Choosing moments to bound the energy of an acyclic C₁₂H₁₄ non-Kekulé diradical in the Pariser–Parr–Pople model

The molecule is C₁₂H₁₄, with the SMILES [CH2]C(=C)C=CC(=C)C(=C)C([CH2])=C. Its 12 carbons, numbered in that order, have one π orbital each, and the 11 bonds are 1–2–3, 4–5–6–7, 8–9, 10–11, 2–4, 6–8, 8–10 and 10–12. The Hamiltonian is H = −t Σ hᵢⱼ + U Σ nᵢ↑nᵢ↓ + Σ Vᵢⱼ(nᵢ − 1)(nⱼ − 1), where hᵢⱼ = Σσ (c†ᵢσ cⱼσ + h.c.) hops along a bond. Here t = 2.4 eV and U = 8 eV. The geometry is idealized as flat, with bonds of 1.4 Å and 120° angles; 1–2–4–5, 2–4–5–6, 4–5–6–8, 5–6–8–10 and 6–8–10–11 are trans. The last sum has each pair of atoms once. At r Å apart, Vᵢⱼ is the screened form U/(2√(1 + 0.6117r²)) rounded to 0.01 eV, which at the shortest distances gives 2.70 eV at 1.40 Å, 1.87 eV at 2.42 Å and 1.66 eV at 2.80 Å.

E₀ is the lowest energy of this finite lattice model with 12 π electrons. Which of 11 families of constraints raise a lower bound on it most cheaply?

Bounds are rounded outwards (lower ones down, upper ones up). Unless stated otherwise, gaps and percentages come from the printed numbers.

The Hückel levels are ±5.253, ±4.435, ±3.394, ±1.837, ±1.096 and 0 (twice) eV, so 12 free electrons leave an open shell, with two in the two orbitals at 0 eV, at a total of −32.03 eV. With the interaction, the best determinant found, which breaks spin symmetry with |n↑ − n↓| up to 0.76, gives E₀ ≤ −18.309 eV, and a Lanczos vector of spin 0 over 853,776 determinants gives E₀ ≤ −20.154 eV. Their difference, 1.845 eV, serves as the correlation energy.

A ground state makes the matrix ⟨A†B⟩ positive semidefinite for A, B in any list of operators, and has ⟨A†(Σnᵢ − 12)⟩ = 0, so the least ⟨H⟩ under these conditions is a lower bound. The first list has 1, cᵢσ, nᵢ, nᵢ↑nᵢ↓, cᵢ↑cᵢ↓, the spins Sᵢ and their adjoints. Averaging over spin rotations and particle–hole conjugation leaves 312 unknown moments, and the bound is −32.031 eV, which up to rounding is no better than dropping the interaction. No state has the optimal moments found. They make atom 2 empty, single and double with probabilities p₀ = 0.000, p₁ = 1.000 and p₂ = 0.000, for which Cauchy–Schwarz limits √(⟨h₁₂⟩² + ⟨h₂₃⟩² + ⟨h₂₄⟩²) to √(8p₁)(√p₀ + √p₂) = 0.00, yet they have √(1.290² + 1.290² + 0.811²) = 2.00.

At atom 2 the equations of motion are
  [c₂↑, H] = −2.4c₁↑ − 2.4c₃↑ − 2.4c₄↑ + 8n₂↓c₂↑ + φc₂↑,
  [n₂↓c₂↑, H] = 8n₂↓c₂↑ + φn₂↓c₂↑ − 2.4(n₂↓c₁↑ − S⁻₂c₁↓ + c†₁↓c₂↑c₂↓) − 2.4(n₂↓c₃↑ − S⁻₂c₃↓ + c†₃↓c₂↑c₂↓) − 2.4(n₂↓c₄↑ − S⁻₂c₄↓ + c†₄↓c₂↑c₂↓),
where φ = 2.7(n₁ − 1) + 2.7(n₃ − 1) + 2.7(n₄ − 1) + 1.87(n₅ − 1) + … is the potential of the other atoms.
They suggest some of these 11 candidates, each taken together with adjoints, spin-rotated images and i ↔ j:
- Hubbard operators: nᵢ↓cᵢ↑ on the 12 atoms
- spin-flip hops: c†ᵢ↑cⱼ↓ on the 11 bonds
- singlet pairs: cᵢ↑cⱼ↓ − cᵢ↓cⱼ↑ on the 11 bonds
- spin-dressed electrons: Sᶻᵢcⱼ↑ + S⁻ᵢcⱼ↓ on the 11 bonds
- pair-dressed holes: c†ⱼ↓cᵢ↑cᵢ↓ on the 11 bonds
- electron triples: cᵢ↑cᵢ↓cⱼ↑ on the 11 bonds
- exchange operators: Sᵢ·Sⱼ on the 11 bonds
- distant pair dressings: c†ₖ↓cᵢ↑cᵢ↓ on the 14 pairs i, k two bonds apart
- distant hops: c†ᵢσ cₖσ′ on the 14 pairs i, k two bonds apart
- two-site density matrices: ρ ⪰ 0 on the 11 bonds
- three-site density matrices: ρ ⪰ 0 on the 14 connected triples

Each round tries every candidate left. The table gives the share of the remaining gap that it closes, and in brackets the moments that it adds. Of those that close at least 2% and a third of the round's largest share, the best per added moment is kept. A row ends when its family is kept. We stop after six rounds. Figures for sets whose bounds aren't printed use unrounded values.

candidate | round 1 | round 2 | round 3 | round 4 | round 5 | round 6
Hubbard operators | 78% (96) | 67% (85)
spin-flip hops | 5% (110) | 18% (110) | 4% (110) | 9% (110) | 0% (82) | 0% (82)
singlet pairs | 47% (55) | 20% (55) | 0% (55) | <0.1% (55) | 5% (41)
spin-dressed electrons | 0% (217) | 50% (206) | 47% (316)
pair-dressed holes | 49% (192) | 23% (192) | 10% (302) | 8% (494) | 10% (410) | 7% (410)
electron triples | 0% (135) | 4% (124) | 0% (124) | 0% (124) | 3% (82) | 0.1% (82)
exchange operators | 0% (165) | 0% (165) | 0% (165) | 0% (165) | 0% (123) | 0% (123)
distant pair dressings | 0% (336) | 3% (336) | 13% (476) | 3% (730) | 3% (674) | 2% (674)
distant hops | 0% (626) | 6% (626) | 3% (598) | 16% (558) | 0% (544) | 0% (531)
two-site density matrices | 36% (11)
three-site density matrices | 66% (515) | 47% (504) | 32% (476) | 39% (406)

round | added | moments | largest block | seconds for the kept set | E₀ ≥ | gap/correlation energy
1 | two-site density matrices | 323 | 13 | 0.2 | −27.725 | 410%
2 | Hubbard operators | 408 | 24 | 0.3 | −22.684 | 137%
3 | spin-dressed electrons | 724 | 46 | 0.8 | −21.503 | 73%
4 | three-site density matrices | 1130 | 46 | 2.7 | −20.978 | 45%
5 | singlet pairs | 1171 | 46 | 3.0 | −20.936 | 42%
6 | pair-dressed holes | 1581 | 68 | 4.7 | −20.881 | 39%

The spin-dressed electrons work together with the two-site density matrices: they raise the bound by under 0.001 eV in round 1, but by 3.750 eV in round 2. Once the Hubbard operators are in, the gain from three-site density matrices falls from 3.525 eV to 0.812 eV. Leaving one family out of the final set multiplies its gap by 1.00 (two-site density matrices), 1.24 (Hubbard operators), 1.90 (spin-dressed electrons), 1.67 (three-site density matrices), 1.02 (singlet pairs) and 1.08 (pair-dressed holes).

Here are some uncertified moments of the optima found, beside the trial state's. Some spin correlations are left out.

moment | round 1 | round 2 | round 6 | trial state
⟨n₁↑n₁↓⟩ | 0.046 | 0.068 | 0.096 | 0.094
⟨n₂↑n₂↓⟩ | 0.051 | 0.171 | 0.179 | 0.177
⟨n₃↑n₃↓⟩ | 0.048 | 0.070 | 0.094 | 0.095
⟨n₄↑n₄↓⟩ | 0.064 | 0.141 | 0.154 | 0.152
⟨n₅↑n₅↓⟩ | 0.064 | 0.147 | 0.157 | 0.155
⟨h₁₂⟩ | 1.154 | 1.176 | 1.163 | 1.167
⟨h₂₃⟩ | 1.179 | 1.187 | 1.154 | 1.172
⟨h₂₄⟩ | 1.119 | 0.864 | 0.820 | 0.741
⟨h₄₅⟩ | 1.337 | 1.427 | 1.462 | 1.497
⟨h₅₆⟩ | 1.197 | 0.924 | 0.877 | 0.784
⟨S₁·S₂⟩ | – | – | −0.267 | −0.275
⟨S₂·S₃⟩ | – | – | −0.265 | −0.276
⟨S₂·S₄⟩ | – | – | −0.128 | −0.099
⟨S₄·S₅⟩ | – | – | −0.374 | −0.401

The mean occupations per one-electron orbital, each rounded on its own, are:

level | round 1 | round 2 | round 6 | trial state
−5.253 | 1.970 | 1.975 | 1.953 | 1.945
−4.435 | 1.989 | 1.964 | 1.938 | 1.928
−3.394 | 1.968 | 1.939 | 1.920 | 1.902
−1.837 | 1.982 | 1.834 | 1.851 | 1.834
−1.096 | 1.951 | 1.666 | 1.759 | 1.764
0.000 | 1.000 | 1.000 | 1.000 | 1.000
1.096 | 0.049 | 0.334 | 0.241 | 0.236
1.837 | 0.018 | 0.166 | 0.149 | 0.166
3.394 | 0.031 | 0.061 | 0.080 | 0.098
4.435 | 0.011 | 0.036 | 0.062 | 0.072
5.253 | 0.030 | 0.025 | 0.047 | 0.055

With the multipliers checked in interval arithmetic, the families kept give −20.881 ≤ E₀ ≤ −20.154 eV. For the plain Hubbard model on the same graph, in units of t, here is the bracket with the first list and Hubbard operators, and the share of it that one more family closes.

model | Hubbard, U = 1t | Hubbard, U = 2t | Hubbard, U = 4t
E₀ ≤ | −10.854 | −8.858 | −6.114
E₀ ≥ | −11.160 | −9.502 | −7.197
spin-flip hops | 0% | 0% | 0%
singlet pairs | 0% | 0% | 0%
spin-dressed electrons | 64% | 62% | 59%
pair-dressed holes | 12% | 10% | 8%
electron triples | 0% | 0% | 0%
exchange operators | 0% | 0% | 0%
distant pair dressings | 17% | 8% | 3%
distant hops | 0% | 0% | 0%
two-site density matrices | 0% | 0% | 0%
three-site density matrices | 47% | 34% | 30%